Classical Heisenberg spins on the diamond lattice, with J₁, J₂, J₄ and J₆

The infinite diamond lattice has sites (0,0,0), (1,1,1), repeated with periods (2,2,0), (2,0,2) and (0,2,2), with metric R² = x² + y² + z². Each site has a classical unit vector S in three dimensions, and H = Σ J Sᵢ·Sⱼ, counting each pair once, with couplings labelled by symmetry class.

class | R² | example | pairs per site
1 | 3 | (0,0,0) to (1,1,1) | 2
2 | 8 | (0,0,0) to (2,2,0) | 6
4 | 16 | (0,0,0) to (4,0,0) | 3
6 | 24 | (0,0,0) to (4,2,2) | 12

Bound the ground-state energy per site, E₀, for (J₁, J₂, J₄, J₆) = (3, 2, 2, 1), (4, −2, 2, 1), (5, 2, 1, −1) and (−4, −1, 1, −1).

Decimal bounds are rounded outwards (lower ones down, upper ones up). Gaps come from the printed bounds.

The Luttinger–Tisza method relaxes |S| = 1 on every site to ⟨|S|²⟩ = 1 on average. The energy is then a quadratic form in Fourier modes, so E₀ ≥ min λ(k), where λ is the lowest eigenvalue of Λ = ½ Σ J e^(ik·r), summed over the separations r from one sublattice to another. Here k·r = ux + vy + wz, and the sublattices are those of (0,0,0) and (1,1,1). The nonzero upper entries are
Λ₁₁ = Λ₂₂ = 2J₂(cos 2u cos 2v + cos 2u cos 2w + cos 2v cos 2w) + J₄(cos 4u + cos 4v + cos 4w) + 4J₆(cos 4u cos 2v cos 2w + cos 2u cos 4v cos 2w + cos 2u cos 2v cos 4w)
Λ₁₂ = 2J₁(cos u cos v cos w − i sin u sin v sin w)

Symmetric points of the zone, with some exact eigenvalues, are:
k₁ = (0°, 0°, 0°): 6J₂ + 3J₄ + 12J₆ − 2J₁, 2J₁ + 6J₂ + 3J₄ + 12J₆
k₂ = (90°, 0°, 0°): 3J₄ − 2J₂ − 4J₆ (×2)
k₃ = (90°, 45°, 0°): J₄ + 4J₆ − 2J₂ (×2)
k₄ = (45°, 45°, 45°): −J₁ − 3J₄, J₁ − 3J₄

For (3, 2, 2, 1), in terms of each class's mean C = ⟨Sᵢ·Sⱼ⟩, the energy per site is E = 6C₁ + 12C₂ + 6C₄ + 12C₆ ≥ −36. A squared sum of the spins a, b, c, … of a cluster is never negative, and averaging it over the cluster's symmetry images constrains these means. Brackets give the classes of its pairs. Elaborate squares can do better than simple ones, but are listed only where they match the best bound from λ.
On the square a (2,−2,0), b (0,0,0), c (4,0,0), d (2,2,0) [ab, ac, bd, cd in class 2; ad, bc in 4], ⟨|a + b + c + d|²⟩ = 4 + 8C₂ + 4C₄, so L₁ = 1 + 2C₂ + C₄ ≥ 0.
On the centred tetrahedron a (0,0,0), b (2,2,0), c (1,1,1), d (2,0,2), e (0,2,2) [ac, bc, cd, ce in 1; ab, ad, ae, bd, be, de in 2], ⟨|a + b + 2c + d + e|²⟩ = 8 + 16C₁ + 12C₂, so L₂ = 2 + 4C₁ + 3C₂ ≥ 0.
On a (0,0,0), b (4,0,0), c (2,2,0), d (0,−2,2), e (4,−2,2), f (2,2,4) [ac, ad, bc, be in 2; ab, cf, de in 4; ae, af, bd, bf, cd, ce, df, ef in 6], ⟨|a + b + c + d + e + f|²⟩ = 6 + 8C₂ + 6C₄ + 16C₆, so L₃ = 3 + 4C₂ + 3C₄ + 8C₆ ≥ 0. So E + 9 = (3/4)L₁ + (3/2)L₂ + (3/2)L₃ + (3/4)(1 + C₄) ≥ 0.
In floating point, λ = 24, −2, 2, −9 at the symmetric points. The least found is −9, at k₄.
Collinear spins at azimuth k·r + φ on the site at r (one φ for each sublattice), with k = (45°, 45°, 45°), φ = (0°, −135°), all at polar angle 90° (as whenever none is given), have C = (−1/2, 0, −1, 0) and E = −9. So E₀ = −9. Relative to the size of the upper bound, the gaps were 300% (bonds) and 0 (squares). The lower bound used only ⟨|S|²⟩ = 1, so it holds for every mode. The uniform mode has eigenvalue 36, so at magnetization M, E ≥ −9 + 45M², and a field h ≥ 90, which adds −hM, saturates the spins.

For (4, −2, 2, 1), E = 8C₁ − 12C₂ + 6C₄ + 12C₆ ≥ −38.
On the tetrahedron a (0,0,0), b (2,2,0), c (1,1,1), d (2,0,2) [ac, bc, cd in 1; ab, ad, bd in 2], L₄ = ⟨|a + b + 2c + d|²⟩ = 7 + 12C₁ + 6C₂ ≥ 0.
On a (2,0,−2), b (−2,−2,0), c (0,0,0), d (−2,2,0), e (2,0,2) [ac, bc, cd, ce in 2; ae, bd in 4; ab, ad, be, de in 6], ⟨|a + b − 2c + d + e|²⟩ = 8 − 16C₂ + 4C₄ + 8C₆, so L₅ = 2 − 4C₂ + C₄ + 2C₆ ≥ 0.
On the sites of L₅, L₆ = ⟨|a + b − c + d + e|²⟩ = 5 − 8C₂ + 4C₄ + 8C₆ ≥ 0. So E + 41/3 = (2/3)L₄ + 2L₅ + L₆ ≥ 0.
Here λ = −2, 6, 10, −10 at the symmetric points. The least found is −12.9908, at k = (27.2°, 27.2°, 27.2°). A grid of N steps along each reciprocal period misses at most B(2π/N)²/8, where B sums bounds on Λ's second derivatives in those phases. With B = 189/2, the grids N = 8, 64, 8192 (refined only where needed, in interval arithmetic) have the least λ = −12.3246, −12.9836, −12.99076, and so prove E₀ ≥ −19.7, −13.10, −12.9908, in 1 s.
Coplanar spins with k = (27.2°, 27.2°, 27.2°), φ = (0°, −172.2°) have C = (−0.710035, 0.338867, −0.322266, −0.109205) and E ≤ −12.9907. So −12.9908 ≤ E₀ ≤ −12.9907. The gaps were 193% (bonds), 5.2% (squares) and 0.00077% (Luttinger–Tisza, all from the grid and rounding).

For (5, 2, 1, −1), E = 10C₁ + 12C₂ + 3C₄ − 12C₆ ≥ −37.
On the tetrahedron a (0,−2,−2), b (4,0,0), c (2,2,0), d (2,0,2) [bc, bd, cd in 2; ab, ac, ad in 6], L₇ = ⟨|b + c + d − 2a|²⟩ = 7 + 6C₂ − 12C₆ ≥ 0.
On a (2,0,−2), b (2,−2,0), c (0,0,0), d (4,0,0), e (0,2,2), f (4,2,2) [ab, ac, ad, bc, bd, ce, df in 2; cd, ef in 4; ae, af, be, bf, cf, de in 6], ⟨|a + b + c + d − e − f|²⟩ = 6 + 6C₂ + 4C₄ − 12C₆, so L₈ = 3 + 3C₂ + 2C₄ − 6C₆ ≥ 0.
On the tetrahedron a (2,0,−2), b (−2,2,0), c (0,4,0), d (2,0,2) [bc in 2; ad in 4; ab, ac, bd, cd in 6], ⟨|b + c − a − d|²⟩ = 4 + 2C₂ + 2C₄ − 8C₆, so L₉ = 2 + C₂ + C₄ − 4C₆ ≥ 0. So E + 89/8 = (5/2)L₂ + (1/8)L₇ + (3/4)L₈ + (3/2)L₉ ≥ 0.
Here λ = −7, 3, −7, −8 at the symmetric points. The least found is −8.7362, at k = (56.9°, 56.9°, 0°). With B = 693/8, the grids N = 8, 64, 8192 have the least λ = −8.6781, −8.7270, −8.73615, and so prove E₀ ≥ −15.4, −8.832, −8.7362, in 6 s.
Coplanar spins with k = (0°, 56.9°, −56.9°), φ = (0°, 180°) have C = (−0.29823, −0.21475, −0.11620, 0.23569) and E ≤ −8.7361. So −8.7362 ≤ E₀ ≤ −8.7361. The gaps were 324% (bonds), 27% (squares) and 0.0011% (Luttinger–Tisza, all from the grid and rounding).

For (−4, −1, 1, −1), E = −8C₁ − 6C₂ + 3C₄ − 12C₆ ≥ −29. Better, E + 23 = 3L₉ + 8(1 − C₁) + 9(1 − C₂) ≥ 0.
Here λ = −23, 9, −1, −7 at the symmetric points. The least found is −23, at k₁.
Collinear spins with k = (0°, 0°, 0°), φ = (0°, 0°) have C = (1, 1, 1, 1) and E = −23. So E₀ = −23. The gaps were 26% (bonds) and 0 (squares).